Raising a lower bound with T1 and T2 operators, a few at a time: 9 electrons in 6 orbitals of the methylperoxyl radical with its C–H6 bond stretched to 2.80 Å

The methylperoxyl radical (CH₃O₂, SMILES CO[O], with its heavy atoms numbered from the left), with its C–H6 bond stretched from 1.09 to 2.80 Å. We keep 9 electrons in 6 atom-centred combinations of ROHF/6-31G orbitals of the doublet, and freeze the other 16. They are 1 = sp(O2), 2 = p(O2), 3 = p(O3), 4 = sp(C→H6), 5 = s(H6), 6 = p′(O3).

Let a_p and b_p remove an up and a down electron from orbital p, and E_pq = a_p†a_q + b_p†b_q. Then H = Σ h_pq E_pq + ½ Σ (pq|rs) (E_pq E_rs − δ_qr E_ps) is defined by these rounded integrals, with h_pq = h_qp and (pq|rs) = (qp|rs) = (rs|pq). Any others are set to zero. That can drop small repulsion integrals, apart from their mean field, which we add to h. With that and the rounding, this H is only a model of the active space. Energies are in millihartree.
h11 = −4519, h22 = −4244, h33 = −3879, h44 = −2555, h55 = −1733, h66 = −3898, h12 = −7, h13 = 68, h14 = 57, h15 = −14, h16 = 12, h23 = 7, h24 = −60, h25 = −6, h26 = −86, h34 = 7, h35 = 3, h36 = 2, h45 = 7, h46 = 6, h56 = 2
(11|11) = 932, (11|22) = 750, (11|33) = 333, (11|44) = 291, (11|55) = 143, (11|66) = 332, (22|22) = 811, (22|33) = 355, (22|44) = 320, (22|55) = 155, (22|66) = 360, (33|33) = 809, (33|44) = 225, (33|55) = 145, (33|66) = 739, (44|44) = 606, (44|55) = 228, (44|66) = 220, (55|55) = 600, (55|66) = 145, (66|66) = 835
(12|12) = 106, (14|14) = 2, (24|24) = 3, (26|26) = 2, (36|36) = 41, (45|45) = 5
(11|12) = −5, (11|13) = 5, (11|14) = 6, (11|24) = −8, (11|25) = 3, (11|26) = −7, (11|45) = −9, (22|12) = 5, (22|14) = −2, (22|24) = −7, (22|25) = 4, (22|26) = −5, (22|45) = −10, (33|12) = −2, (33|13) = 2, (33|26) = −8, (33|34) = −5, (33|35) = −4, (33|45) = −2, (33|46) = −2, (33|56) = −2, (44|14) = −6, (44|24) = −3, (44|45) = −17, (55|12) = 5, (55|15) = −3, (55|24) = −3, (55|25) = 7, (55|45) = −13, (66|12) = −2, (66|13) = 2, (66|26) = −9, (66|34) = −5, (66|35) = −3, (66|45) = −2, (66|46) = −3, (66|56) = −2
(12|14) = −4, (12|16) = −4, (12|24) = −7, (12|25) = 3, (12|36) = −2

E₀ is the lowest energy of this finite-basis H for 9 electrons with total spin 1/2. ⟨H⟩ is linear in the moments γ_pq = ⟨E_pq⟩ and Γ(pq|rs) = ⟨E_pq E_rs⟩ − δ_qr γ_ps, the spin-free one- and two-electron reduced density matrices (RDMs). As H is real, we can take the state to be real, with γ_pq = γ_qp and Γ(pq|rs) = Γ(rs|pq) = Γ(qp|sr). Minimizing ⟨H⟩ over all values of the moments that meet a chosen set of necessary conditions is a semidefinite program, and gives a lower bound (the variational 2-RDM method, or bootstrap).

Our operators are the excitations E_pq, the triplet excitations M_pq = √6 b_p†a_q, the singlet pairs S_pq = b_q a_p + b_p a_q, the triplet pairs T_pq = √6 a_q a_p, the hole pairs S† and T†, and c_p = √2 a_p and c†. The square roots only clear fractions. Averaging a state over all directions of its spin leaves γ and Γ unchanged, so we always do so, for trial states too. Then γ and Γ determine the averages of our operators' products, through ⟨a_p†a_q⟩ = γ_pq/2, ⟨a_p†b_r†b_s a_q⟩ = [2Γ(pq|rs) + Γ(ps|rq)]/6 and ⟨a_p†a_r†a_s a_q⟩ = [Γ(pq|rs) − Γ(ps|rq)]/6, and the same with a and b exchanged.

The N-representability conditions that we impose are:
- Sum rules, two for the number of electrons and one for the total spin: Σ γ_pp = 9, Σ_r Γ(pq|rr) = 8γ_pq and Σ Γ(pq|qp) = −24.
- The square O†O has ⟨O†O⟩ ≥ 0 for every real combination O of the operators in a chosen basis, so that their moment matrix ⟨A†B⟩ is positive semidefinite. It has a block for each type of operator, and the constant 1 counts as type E. Complete blocks give the P (S, T), Q (S†, T†) and G (E, M) conditions.

For a cubic operator O, the three-body terms cancel in the anticommutator {O†, O} = O†O + OO†, which we take as its square. So ⟨{O†, O}⟩ ≥ 0 is one more condition on the same moments (Erdahl). Cubic operators in the basis get blocks of their own, with entries ⟨{A†, B}⟩. The blocks Ec and Ma hold the products E_pq c_r (spin 1/2) and M_pq a_r (spin 3/2), and if complete they give the T2 condition. Sc and Ta hold S_pq c_r (spin 1/2) and T_pq a_r (spin 3/2), and give T1. Not all are independent, as S_pq c_r + S_qr c_p + S_rp c_q = 0.

This H is small enough to diagonalize, so we do that first. To make a trial state, we take the main kets of the exact lowest state, and optimize and round their amplitudes. This trial state, which we don't normalize, gives an upper bound. In its kets, pq creates the singlet pair a_p†b_q† + a_q†b_p†, pp creates a_p†b_p†, and a lone p creates a_p†.
ψ = 500|11 22 33 45 6⟩ − 206|11 22 33 46 5⟩ − 189|11 33 45 66 2⟩ + 183|11 22 33 55 6⟩ + 147|11 22 33 44 6⟩ − 105|11 25 33 44 6⟩ + 101|11 24 33 66 5⟩ + 74|11 22 33 66 5⟩ + 69|11 26 33 44 5⟩ − 61|11 33 44 66 2⟩ + 58|11 33 44 66 5⟩ − 56|11 33 55 66 2⟩ + 51|11 24 33 55 6⟩ + 51|15 22 33 44 6⟩ + 43|11 22 33 44 5⟩ − 38|14 22 33 55 6⟩ − 19|16 22 33 44 5⟩ − 17|14 22 33 66 5⟩ − 16|11 22 33 55 4⟩ − 13|11 33 55 66 4⟩ − 13|15 33 44 66 2⟩ + 12|11 22 33 66 4⟩ − 10|11 26 33 55 4⟩ + 10|12 33 44 66 5⟩ + 10|22 33 45 66 1⟩ − 9|11 22 34 55 6⟩ + 9|14 33 55 66 2⟩ + 8|11 33 44 55 6⟩ − 6|11 22 34 66 5⟩ + 5|11 22 35 44 6⟩ + 5|11 34 55 66 2⟩ + 5|12 33 44 55 6⟩ + 5|22 33 44 66 1⟩ − 4|16 22 33 55 4⟩ − 3|22 33 44 66 5⟩ − 2|11 22 36 55 4⟩ − 2|11 22 44 66 5⟩ + 2|11 33 44 55 2⟩ − 2|22 33 44 55 1⟩ + 2|22 33 44 55 6⟩ − |26 33 44 55 1⟩
Its energy is U ≈ −19514.834. The orbitals hold 1.99, 1.81, 2.00, 1.04, 1.02 and 1.14 electrons. By the gap we mean U minus the lower bound, and by a gain or loss a rise or fall of the lower bound. We also use E₀ to judge our progress and decide when to stop.

We start with every linear and quadratic operator in the basis. The bound is then −19516.513.

At each step we look for single operators or small groups that would rule out the current minimizer, and shortlist them, mainly by cheap estimates that use ψ. We try each candidate by solving again, and keep the one that raises the bound most per operator. Those that we show or work through are picked afterwards: the winner, and a sample that favours large gains and violations. Choices are made before rounding, and ties or very near ties are broken arbitrarily. Gains, losses and computed bounds follow from the rounded gaps, so a very small gain or loss shows as zero. Moments, matrix entries, weights and other diagnostics are each rounded from unrounded values, so they can disagree in the last digits, or show as zero when small. Numbers are computed in floating point unless they are called proved. Proved bounds are rounded outwards, and the windows between them come from the printed numbers. By the minimizer we mean the optimal moments, taken near their analytic centre if they aren't unique.

In tables, O combines the new operators, and perhaps some already in the basis, so that its square has a negative average at the minimizer.

Steps 1 to 3, showing only what we keep:
step | gap | add | O | ⟨{O†, O}⟩ | in ψ | gain
1 | 1.679 | S46c5, S55c4, S56c4 | S56c4 + 0.7 S55c4 − 0.5 S46c5 | −0.27 | 0.11 | 0.609
2 | 1.070 | S44c5 | S55c4 + 0.5 S44c5 − 0.1 S46c5 | −0.031 | 0.024 | 0.314
3 | 0.756 | S25c4 | S56c4 − 0.3 S25c4 − 0.3 S46c5 | −0.036 | 0.033 | 0.053

The dual solution is a certificate: it writes ⟨H⟩ as the bound plus nonnegative terms, such as weighted squares. A term's slack is its value in ψ, so the slacks add up to the gap and show where the bound, or ψ, falls short. In a tight certificate, an operator's square can therefore have a large weight only if the operator nearly annihilates ψ. A certificate's split into squares isn't unique, so squares that we quote in different places can come from different splits. If a square averages to −v at the minimizer, forcing it up to zero should raise the bound by about kv²/2, where k is its stiffness. A new operator often gains more than that, since it allows other squares too. One extra solve gives the stiffness of every square: 1/k = gᵀ(∇²Φ)⁻¹g, where g is the gradient of that average with respect to the independent moments, and Φ = −μ Σ log det is the interior-point solver's barrier, summed over the blocks and scalar inequalities, at the central path's point with μ = gap/200.

Step 4. The gap is 0.703. We try 29 candidates, and show 7.
Terms with most slack, taking at most one from each block: the square of S55c4 + 0.42 S56c4 + 0.34 S44c5 − 0.18 S46c5 + … with weight 11 has 0.14; the square of E55 − 0.84 E44 + 0.39 E26 − 0.29 E54 + … with weight 63 has 0.12; the square of S44 − 0.45 S24 − 0.33 S45 + 0.28 S55 + … with weight 14 has 0.06.
add | lowest eigenvector of the enlarged matrix | eigenvalue −v | eigenvector's square in ψ | k | kv²/2 | gain
S15c4 | 0.9 S55c4 + 0.3 S44c5 + 0.2 S56c4 − 0.05 S15c4 + … | −0.0020 | 0.0051 | 21000 | 0.042 | 0.027
S24c6, S44c6, S66c4 | 0.6 S56c4 + 0.6 S55c4 + 0.3 S44c5 − 0.2 S46c5 + … | −0.0059 | 0.010 | 450 | 0.008 | 0.041
S26c5 | 0.8 S55c4 + 0.4 S56c4 + 0.3 S44c5 + 0.025 S26c5 + … | −0.00058 | 0.0095 | 13000 | 0.002 | 0.006
S46c2 | 0.7 S56c4 + 0.6 S55c4 − 0.3 S46c5 − 0.05 S46c2 + … | −0.0033 | 0.012 | 700 | 0.004 | 0.025
S55c2 | 0.7 S56c4 − 0.5 S55c2 − 0.4 S25c4 − 0.3 S46c5 + … | −0.0038 | 0.019 | 87 | 0.001 | 0.002
S55c3 | 0.9 S55c4 + 0.3 S56c4 + 0.3 S44c5 + 0.03 S55c3 + … | −0.00036 | 0.0090 | 27000 | 0.002 | 0.004
S66c4 | 0.7 S55c4 + 0.6 S56c4 + 0.2 S44c5 + 0.06 S66c4 + … | −0.0014 | 0.010 | 1900 | 0.002 | 0.012
We keep S15c4, which takes three electrons from sp(O2), sp(C→H6) and s(H6).

Step 5. The gap is 0.676. We try 29 candidates, and show 8.
The minimizer has Γ(56|65) = −0.899 (−0.893 in ψ; coefficient 0 in ⟨H⟩) and Γ(46|64) = −0.190 (−0.177 in ψ; coefficient 0 in ⟨H⟩). For A = S56c4, B = S25c4, C = S46c5 and D = S55c2,
⟨{A†, A}⟩ = 4 − 2γ44 − 2γ55 − 2γ66 + Γ(44|55) + Γ(44|66) + 2Γ(55|66) + 2Γ(56|65) = 0.3019
⟨{A†, B}⟩ = −2γ26 + 2Γ(25|56) + Γ(26|44) + 2Γ(26|55) = 0.2981, ⟨{B†, B}⟩ = 4 − 2γ22 − 2γ44 − 2γ55 + Γ(22|44) + 2Γ(22|55) + 2Γ(25|52) + Γ(44|55) = 0.940
⟨{A†, C}⟩ = −2 + γ44 + γ55 + γ66 − Γ(44|66) + Γ(45|54) − Γ(46|64) − Γ(55|66) − Γ(56|65) = 0.6112, ⟨{B†, C}⟩ = γ26 − Γ(24|46) − Γ(25|56) − Γ(26|44) − Γ(26|55) = 0.038, ⟨{C†, C}⟩ = 4 − 2γ44 − 2γ55 − 2γ66 + Γ(44|55) + 2Γ(44|66) + 2Γ(46|64) + Γ(55|66) = 1.739
⟨{A†, D}⟩ = 2Γ(24|56) = −0.1836, ⟨{B†, D}⟩ = 2γ45 + 2Γ(24|52) − 2Γ(45|55) = −0.506, ⟨{C†, D}⟩ = −2Γ(24|56) − 2Γ(26|54) = −0.152, ⟨{D†, D}⟩ = 8 − 4γ22 − 8γ55 + 4Γ(22|55) + 4Γ(55|55) = 0.342
So O = A − 0.5B − 0.37C − 0.3D has ⟨{O†, O}⟩ = −0.0060, against 0.038 in ψ.
Adding S55c2 would give the enlarged matrix the lowest eigenvalue −0.010, whose eigenvector's square has stiffness 110, which suggests a gain of 0.006. It gains 0.006.
Other candidates:
add | eigenvector | −v | in ψ | k | kv²/2 | gain
S16c4 | 0.9 S56c4 − 0.3 S46c5 − 0.3 S25c4 − 0.06 S16c4 + … | −0.0036 | 0.022 | 140 | 0.001 | 0.012
S22c5, S56c1, S56c2 | 0.9 S56c4 − 0.3 S46c5 − 0.3 S25c4 − 0.2 S56c2 + … | −0.019 | 0.0082 | 110 | 0.020 | 0.036
S45c2 | 0.8 S56c4 + 0.4 S55c4 − 0.3 S25c4 − 0.05 S45c2 + … | −0.0012 | 0.021 | 270 | <0.001 | 0.008
S46c2 | 0.9 S56c4 − 0.3 S46c5 − 0.3 S25c4 − 0.07 S46c2 + … | −0.0083 | 0.018 | 140 | 0.005 | 0.026
S55c2, S56c2 | 0.8 S56c4 − 0.3 S25c4 − 0.3 S55c2 − 0.3 S46c5 + … | −0.016 | 0.013 | 100 | 0.013 | 0.024
S55c6 | 0.8 S55c4 − 0.4 S56c4 + 0.3 S44c5 − 0.09 S55c6 + … | −0.0018 | 0.0079 | 430 | 0.001 | 0.012
S56c2 | 0.9 S56c4 − 0.3 S46c5 − 0.2 S25c4 − 0.2 S56c2 + … | −0.0094 | 0.016 | 110 | 0.005 | 0.019
We keep S46c2, which takes three electrons from p(O2), sp(C→H6) and p′(O3).

Step 6. The gap is 0.650. We try 34 candidates, and show 8.
Slack in each block or other part of the certificate, leaving out any that rounds to zero: E 0.24, M 0.09, S 0.06, S† 0.11, T† 0.06, Sc 0.09.
The minimizer has Γ(56|65) = −0.897 (−0.893 in ψ; coefficient 0 in ⟨H⟩) and Γ(46|64) = −0.188 (−0.177 in ψ; coefficient 0 in ⟨H⟩). For A = S56c4, B = S46c5, C = S25c4 and D = S56c2,
⟨{A†, A}⟩ = 4 − 2γ44 − 2γ55 − 2γ66 + Γ(44|55) + Γ(44|66) + 2Γ(55|66) + 2Γ(56|65) = 0.30515
⟨{A†, B}⟩ = −2 + γ44 + γ55 + γ66 − Γ(44|66) + Γ(45|54) − Γ(46|64) − Γ(55|66) − Γ(56|65) = 0.60377, ⟨{B†, B}⟩ = 4 − 2γ44 − 2γ55 − 2γ66 + Γ(44|55) + 2Γ(44|66) + 2Γ(46|64) + Γ(55|66) = 1.7428
⟨{A†, C}⟩ = −2γ26 + 2Γ(25|56) + Γ(26|44) + 2Γ(26|55) = 0.29719, ⟨{B†, C}⟩ = γ26 − Γ(24|46) − Γ(25|56) − Γ(26|44) − Γ(26|55) = 0.0391, ⟨{C†, C}⟩ = 4 − 2γ22 − 2γ44 − 2γ55 + Γ(22|44) + 2Γ(22|55) + 2Γ(25|52) + Γ(44|55) = 0.9399
⟨{A†, D}⟩ = −2γ24 + Γ(24|55) + Γ(24|66) = 0.0716, ⟨{B†, D}⟩ = γ24 − Γ(24|66) + Γ(25|54) − Γ(26|64) = −0.1383, ⟨{C†, D}⟩ = γ46 + Γ(24|62) − Γ(45|56) − Γ(46|55) = 0.1940, ⟨{D†, D}⟩ = 4 − 2γ22 − 2γ55 − 2γ66 + Γ(22|55) + Γ(22|66) + 2Γ(55|66) + 2Γ(56|65) = 0.383
So O = A − 0.35B − 0.26C − 0.18D has ⟨{O†, O}⟩ = −0.00052, against 0.020 in ψ.
Adding S56c2 would give eigenvalue −0.0029 and stiffness 110, so we expect less than 0.001. It gains 0.003.
Other candidates:
add | eigenvector | −v | in ψ | k | kv²/2 | gain
S16c5 | 0.9 S56c4 − 0.3 S46c5 − 0.3 S25c4 − 0.05 S16c5 + … | −0.0028 | 0.015 | 170 | 0.001 | 0.011
S24c5 | 0.8 S56c4 + 0.4 S55c4 − 0.3 S46c5 + 0.04 S24c5 + … | −0.00078 | 0.014 | 350 | <0.001 | 0.005
S44c6 | 0.8 S56c4 + 0.5 S55c4 − 0.3 S46c5 − 0.1 S44c6 + … | −0.0028 | 0.015 | 350 | 0.001 | 0.016
S44c6, S55c2, S55c6 | 0.8 S56c4 − 0.4 S25c4 − 0.3 S55c2 − 0.3 S46c5 + … | −0.015 | 0.019 | 39 | 0.004 | 0.034
S45c2 | 0.8 S56c4 + 0.4 S55c4 − 0.3 S46c5 − 0.04 S45c2 + … | −0.00077 | 0.014 | 370 | <0.001 | 0.005
S55c2 | 0.7 S56c4 − 0.4 S55c2 − 0.4 S25c4 − 0.3 S46c5 + … | −0.0086 | 0.013 | 110 | 0.004 | 0.005
S66c5 | 0.8 S56c4 − 0.3 S55c4 − 0.3 S46c5 + 0.06 S66c5 + … | −0.0018 | 0.014 | 110 | <0.001 | 0.000
We keep S44c6, which takes three electrons from sp(C→H6) and p′(O3).

Step 7. The gap is 0.634. We try 29 candidates, and show 7.
add | eigenvector | −v | in ψ | k | kv²/2 | gain
S14c6 | 0.9 S56c4 − 0.3 S46c5 + 0.3 S55c4 − 0.03 S14c6 + … | −0.00076 | 0.015 | 500 | <0.001 | 0.005
S24c5 | 0.9 S56c4 − 0.3 S46c5 − 0.3 S25c4 + 0.08 S24c5 + … | −0.0017 | 0.017 | 210 | <0.001 | 0.001
S25c6, S66c5 | 0.8 S56c4 − 0.3 S55c4 − 0.3 S46c5 + 0.3 S66c5 + … | −0.010 | 0.011 | 150 | 0.008 | 0.011
S26c5 | 0.9 S56c4 − 0.3 S46c5 − 0.3 S25c4 + 0.024 S26c5 + … | −0.00053 | 0.016 | 250 | <0.001 | 0.000
S44c3 | 0.7 S55c4 − 0.6 S56c4 + 0.2 S44c5 + 0.03 S44c3 + … | −0.00043 | 0.010 | 480 | <0.001 | 0.002
S46c1 | 0.9 S56c4 − 0.3 S46c5 − 0.3 S25c4 + 0.05 S46c1 + … | −0.0048 | 0.013 | 340 | 0.004 | 0.020
S55c2 | 0.7 S56c4 − 0.4 S25c4 − 0.4 S55c2 − 0.3 S46c5 + … | −0.0077 | 0.013 | 190 | 0.006 | 0.007
We keep S46c1, which takes three electrons from sp(O2), sp(C→H6) and p′(O3). The new certificate has S46c1 in the square of S55c4 + 0.38 S56c4 + 0.31 S44c5 + 0.03 S46c1 + …, with weight 14.

Step 8. The gap is 0.614. We try 34 candidates, and show 8.
add | eigenvector | −v | in ψ | k | kv²/2 | gain
S14c5 | 0.9 S56c4 − 0.3 S46c5 − 0.3 S25c4 + 0.024 S14c5 + … | −0.00030 | 0.012 | 450 | <0.001 | 0.002
S22c5, S24c5 | 0.9 S56c4 − 0.3 S25c4 − 0.3 S46c5 − 0.2 S44c5 + … | −0.0043 | 0.013 | 210 | 0.002 | 0.005
S25c6, S66c5 | 0.8 S56c4 + 0.3 S66c5 − 0.3 S46c5 − 0.3 S55c4 + … | −0.012 | 0.0064 | 160 | 0.012 | 0.014
S45c3 | 0.9 S55c4 + 0.3 S44c5 − 0.2 S56c4 + 0.015 S45c3 + … | −0.00072 | 0.0026 | 4500 | 0.001 | 0.010
S35c4 | 0.9 S55c4 + 0.3 S44c5 − 0.09 S56c4 − 0.03 S35c4 + … | −0.00063 | 0.0021 | 10000 | 0.002 | 0.010
S45c2 | 0.9 S56c4 − 0.3 S25c4 − 0.3 S46c5 − 0.06 S45c2 + … | −0.00081 | 0.013 | 260 | <0.001 | 0.001
S55c2 | 0.7 S56c4 − 0.4 S25c4 − 0.4 S55c2 − 0.3 S46c5 + … | −0.0075 | 0.010 | 200 | 0.006 | 0.007
S56c2 | 0.9 S56c4 − 0.3 S46c5 − 0.2 S25c4 − 0.1 S56c2 + … | −0.0022 | 0.011 | 260 | 0.001 | 0.002
We keep S45c3, which takes three electrons from p(O3), sp(C→H6) and s(H6).

Step 9. The gap is 0.604. We try 34 candidates, and show 7.
add | eigenvector | −v | in ψ | k | kv²/2 | gain
S14c6 | 0.9 S56c4 − 0.3 S46c5 − 0.3 S25c4 + 0.03 S14c6 + … | −0.00048 | 0.013 | 360 | <0.001 | 0.001
S24c5 | 0.9 S56c4 − 0.3 S46c5 − 0.3 S25c4 + 0.05 S24c5 + … | −0.00050 | 0.013 | 340 | <0.001 | 0.000
S24c5, S25c6, S66c5 | 0.8 S56c4 + 0.3 S66c5 − 0.3 S44c5 − 0.3 S46c5 + … | −0.014 | 0.0054 | 120 | 0.012 | 0.017
S25c6, S66c5 | 0.8 S56c4 + 0.3 S66c5 − 0.3 S55c4 − 0.3 S46c5 + … | −0.012 | 0.0060 | 180 | 0.013 | 0.016
S55c2 | 0.8 S56c4 − 0.4 S25c4 − 0.4 S55c2 − 0.3 S46c5 + … | −0.0069 | 0.010 | 220 | 0.005 | 0.007
S55c6 | 0.8 S55c4 − 0.5 S56c4 + 0.3 S44c5 − 0.1 S55c6 + … | −0.0014 | 0.0059 | 650 | 0.001 | 0.010
S66c4 | 0.9 S55c4 + 0.3 S44c5 − 0.09 S56c4 − 0.05 S66c4 + … | −0.00044 | 0.0018 | 14000 | 0.001 | 0.007
We keep S55c6, which takes three electrons from s(H6) and p′(O3).

Step 10. The gap is 0.594. We try 32 candidates, and show 8.
add | eigenvector | −v | in ψ | k | kv²/2 | gain
S24c6, S25c6, S66c5 | 0.8 S56c4 − 0.3 S44c6 − 0.3 S25c4 + 0.3 S66c5 + … | −0.013 | 0.0061 | 430 | 0.036 | 0.023
S25c6, S55c2, S66c5 | 0.8 S56c4 − 0.3 S25c4 − 0.3 S46c5 − 0.3 S55c2 + … | −0.014 | 0.0058 | 210 | 0.021 | 0.021
S25c6, S66c5 | 0.8 S56c4 − 0.3 S46c5 + 0.3 S66c5 − 0.2 S25c4 + … | −0.010 | 0.0068 | 290 | 0.015 | 0.016
S26c4 | 0.8 S56c4 − 0.3 S44c6 + 0.3 S55c6 − 0.1 S26c4 + … | −0.0038 | 0.013 | 360 | 0.003 | 0.004
S44c2 | 0.9 S56c4 − 0.3 S46c5 − 0.3 S25c4 + 0.04 S44c2 + … | −0.00033 | 0.014 | 810 | <0.001 | 0.000
S55c2 | 0.8 S56c4 − 0.4 S25c4 − 0.4 S55c2 − 0.3 S46c5 + … | −0.0069 | 0.011 | 310 | 0.007 | 0.009
S56c1 | 0.9 S56c4 − 0.3 S46c5 − 0.3 S25c4 + 0.05 S56c1 + … | −0.00084 | 0.013 | 840 | <0.001 | 0.002
S66c4 | 0.8 S56c4 − 0.3 S44c6 − 0.3 S46c5 − 0.1 S66c4 + … | −0.0019 | 0.014 | 630 | 0.001 | 0.003
We keep S55c2, which takes three electrons from p(O2) and s(H6).

Step 11. The gap is 0.585. We try 32 candidates, and show 4.
Gains from some candidates: S22c5, S24c6 and S56c2 → 0.017; S22c5 and S56c2 → 0.013; S24c1 → 0.001; S24c6, S25c6 and S66c5 → 0.018.
A larger group can help where its members can't. So when progress is slow, we may also add many of a block's operators at once, and repeatedly drop those that the certificate needs least. Of the groups along the way that are small enough for one step (never over 14) and keep over 15% of the gain that the pruning starts with, we take the one that gains most per operator. Blocks that are hardly violated or lack fewer than four operators are left out. A dash means that the operators added gain too little to be worth pruning, or that pruning left no such group. In blocks Ec, Ma and Sc the pruning starts from only 64 of the missing operators.
block | lowest eigenvalue if complete | missing operators | gain from all | group left by pruning | its gain | per operator
Ec | −0.017 | 216 | 0.524 | – | – | –
Ma | −0.0055 | 90 | 0.230 | M22a4, M24a6, M25a6, M42a4, M55a6, M62a4, M64a6, M65a6 | 0.056 | 0.0070
Sc | −0.022 | 78 | 0.227 | – | – | –
We keep M22a4, M24a6, M25a6, M42a4, M55a6, M62a4, M64a6 and M65a6.

Step 12. The gap is 0.529. We try 29 candidates, and show 8.
add | eigenvector | −v | in ψ | k | kv²/2 | gain
M12a6 | 0.8 M22a4 − 0.3 M24a6 + 0.3 M62a4 − 0.06 M12a6 + … | −0.00017 | 0.0012 | 480000 | 0.007 | 0.007
M24a5 | 0.8 M22a4 − 0.3 M24a6 + 0.3 M62a4 − 0.05 M24a5 + … | −0.00025 | 0.0015 | 140000 | 0.004 | 0.008
M42a6 | 0.8 M22a4 − 0.3 M24a6 + 0.3 M62a4 − 0.016 M42a6 + … | −0.00023 | 0.0011 | 420000 | 0.011 | 0.010
M44a6 | 0.9 M22a4 − 0.3 M24a6 + 0.3 M62a4 − 0.07 M44a6 + … | −0.00066 | 0.00078 | 100000 | 0.022 | 0.027
S22c5, S24c6, S56c2 | 0.7 S56c4 − 0.4 S25c4 − 0.3 S44c6 + 0.3 S55c6 + … | −0.0090 | 0.0057 | 250 | 0.010 | 0.016
S22c5, S56c2 | 0.8 S56c4 − 0.4 S25c4 − 0.3 S46c5 − 0.3 S55c2 + … | −0.0059 | 0.0059 | 720 | 0.013 | 0.012
S25c1 | 0.7 S56c4 − 0.4 S55c2 − 0.4 S25c4 − 0.03 S25c1 + … | −0.0016 | 0.0090 | 1500 | 0.002 | 0.003
S55c1 | 0.6 S56c4 − 0.5 S55c2 − 0.4 S25c4 + 0.2 S55c1 + … | −0.0030 | 0.0061 | 950 | 0.004 | 0.006
We keep M44a6, which takes two electrons from sp(C→H6) and p′(O3) and puts one into sp(C→H6).

Steps 13 to 21, showing only what we keep:
step | gap | add | O | ⟨{O†, O}⟩ | in ψ | gain
13 | 0.502 | M61a2 | (no short one found with round coefficients and a sizeable violation) | – | – | 0.011
14 | 0.491 | M24a5 | (no short one found with round coefficients and a sizeable violation) | – | – | 0.009
15 | 0.482 | S16c5 | (no short one found with round coefficients and a sizeable violation) | – | – | 0.007
16 | 0.475 | S22c5, S56c2 | (no short one found with round coefficients and a sizeable violation) | – | – | 0.015
17 | 0.460 | S14c2, S22c4, S24c5, S44c2 | (no short one found with round coefficients and a sizeable violation) | – | – | 0.023
18 | 0.437 | S22c1 | (no short one found with round coefficients and a sizeable violation) | – | – | 0.028
19 | 0.409 | S15c2 | (no short one found with round coefficients and a sizeable violation) | – | – | 0.018
20 | 0.391 | S11c2 | (no short one found with round coefficients and a sizeable violation) | – | – | 0.015
21 | 0.376 | S25c6 | (no short one found with round coefficients and a sizeable violation) | – | – | 0.007

At steps 4, 8, 13 and 17 we also tried adding many operators at once and pruning them, but got no better small group. With 34 operators added, the bound is −19515.203 and the gap is 0.369. We stop here to keep the program small.

To judge what completing one block would gain, we can add up kv²/2 over the negative eigenvectors that it would have at the last minimizer:
block | lowest eigenvalue | Σ kv²/2 | gain
Ec | −0.0076 | 0.29 | 0.312
Ma | −0.0051 | 0.042 | 0.094
Sc | −0.011 | 0.019 | 0.091
Ta | 0.0036 | 0 | 0.000
Completing every cubic block would leave a gap of 0.047.

To see which of the first 18 choices still matter, we take each out of the final basis in turn:
operators | gain when added | loss if removed now
S46c5, S55c4, S56c4 | 0.609 | 1.170
S44c5 | 0.314 | 0.110
S25c4 | 0.053 | 0.049
S15c4 | 0.027 | 0.050
S46c2 | 0.026 | 0.064
S44c6 | 0.016 | 0.002
S46c1 | 0.020 | 0.009
S45c3 | 0.010 | 0.021
S55c6 | 0.010 | 0.059
S55c2 | 0.009 | 0.019
M22a4, M24a6, M25a6, M42a4, M55a6, M62a4, M64a6, M65a6 | 0.056 | 0.101
M44a6 | 0.027 | 0.036
M61a2 | 0.011 | 0.012
M24a5 | 0.009 | 0.011
S16c5 | 0.007 | 0.015
S22c5, S56c2 | 0.015 | 0.062
S14c2, S22c4, S24c5, S44c2 | 0.023 | 0.085
S22c1 | 0.028 | 0.046

A cheaper search takes the candidate with the highest score per operator at each step, without trying the others. Let −v be the lowest eigenvalue that the candidate's block would have at the minimizer, and s the average in ψ of that eigenvector's square. To offset the factors √6, we divide the violations in blocks Ma and Ta by 1.5 before comparing them. From the same start, each score picks up to 20 operators, and stops sooner if it finds no candidate that fits. These are its picks, and the gap after each:
By the violation v: S46c5, S55c4 and S56c4 → 1.070; S44c5 → 0.756; S25c4 → 0.703; S22c5, S24c5, S55c6 and S56c2 → 0.658; S55c1 → 0.630; S24c6, S44c6 and S56c1 → 0.611; S14c6 → 0.607; S25c1 → 0.602; S55c2 → 0.595; S22c4 and S66c2 → 0.585; S22c6 → 0.572; S15c2 → 0.565.
By the relative violation v/(v + s): S25c4, S46c5 and S56c4 → 1.358; S55c4 → 1.058; S44c5 → 0.703; S15c4 → 0.676; S56c2 → 0.657; S55c2 → 0.652; S55c1 → 0.646; S55c6 → 0.628; S35c4 → 0.613; S16c5 → 0.599; S22c5 → 0.593; S24c5 → 0.580; S46c1 → 0.573; S26c5 and S66c5 → 0.562; S24c6 and S44c6 → 0.551; S66c4 → 0.548.
By their product v²/(v + s): S25c4, S46c5 and S56c4 → 1.358; S55c4 → 1.058; S44c5 → 0.703; S22c5, S24c5, S55c6 and S56c2 → 0.658; S24c6, S44c6 and S56c1 → 0.642; S55c1 → 0.611; S14c6 and S66c2 → 0.605; S22c4, S26c5 and S66c5 → 0.578; S22c6 → 0.569; S25c1 → 0.561.
By the estimate kv²/2, capped at gap × v/(v + s): S46c5, S55c4 and S56c4 → 1.070; S44c5 → 0.756; S15c4 → 0.706; S25c4 → 0.676; S55c2 and S56c2 → 0.652; S22c5 → 0.645; S55c6 → 0.626; S45c2 → 0.613; S35c4 → 0.599; S46c1 → 0.587; S16c5 → 0.576; S24c6 and S44c6 → 0.562; S14c6, S22c4 and S66c2 → 0.553; S22c6 → 0.543.
The search above, which also added many operators at once and pruned them, left 0.529 after 20 operators.

The sum-of-squares certificate for the conditions that we chose, rounded to rational numbers and verified in exact arithmetic, proves E₀ ≥ −19515.203. These are some of its main squares:
weight | operator | slack
90 | E55 + 0.55 E44 + 0.34 E11 − 2.3 + … | 0.046
46 | E44 − 0.75 E12 − 0.47 E24 − 2.28 + … | 0.032
51 | M22a4 − 0.4 M24a6 + 0.38 M62a4 + 0.21 M42a4 + … | 0.036
22 | S55c4 + 0.27 S44c5 − 0.23 S55c2 − 0.2 S55c6 + … | 0.028
11 | S44c2 + 0.43 S55c6 + 0.38 S24c5 + 0.29 S55c2 + … | 0.045
0.83 | S56c4 − 0.51 S25c4 − 0.45 S55c2 − 0.34 S44c5 + … | 0.005
Since E12 puts an electron into the nearly full sp(O2), it nearly annihilates ψ, and its square averages to only 0.012 there.
To see why M22a4 and M62a4 go together, note that M22a4|11 33 45 66 2⟩ = M62a4|11 22 33 45 6⟩. These kets have amplitudes −189 and 500 in ψ, so they cancel in M22a4 + 0.38 M62a4. Its square averages to 0.24 in ψ, against 0.36 for M22a4 alone.
Note that S55c4|11 24 33 55 6⟩ = S55c2|11 22 33 55 6⟩. These kets have amplitudes 51 and 183 in ψ, so they cancel in S55c4 − 0.28 S55c2. Its square averages to 0.018 in ψ, against 0.039 for S55c4 alone.

With the trial state, we have proved −19515.203 ≤ E₀ ≤ −19514.833, a window of 0.370. Our earlier diagonalization gave E₀ ≈ −19514.865, so the lower bound is off by 0.338 and the upper by 0.032.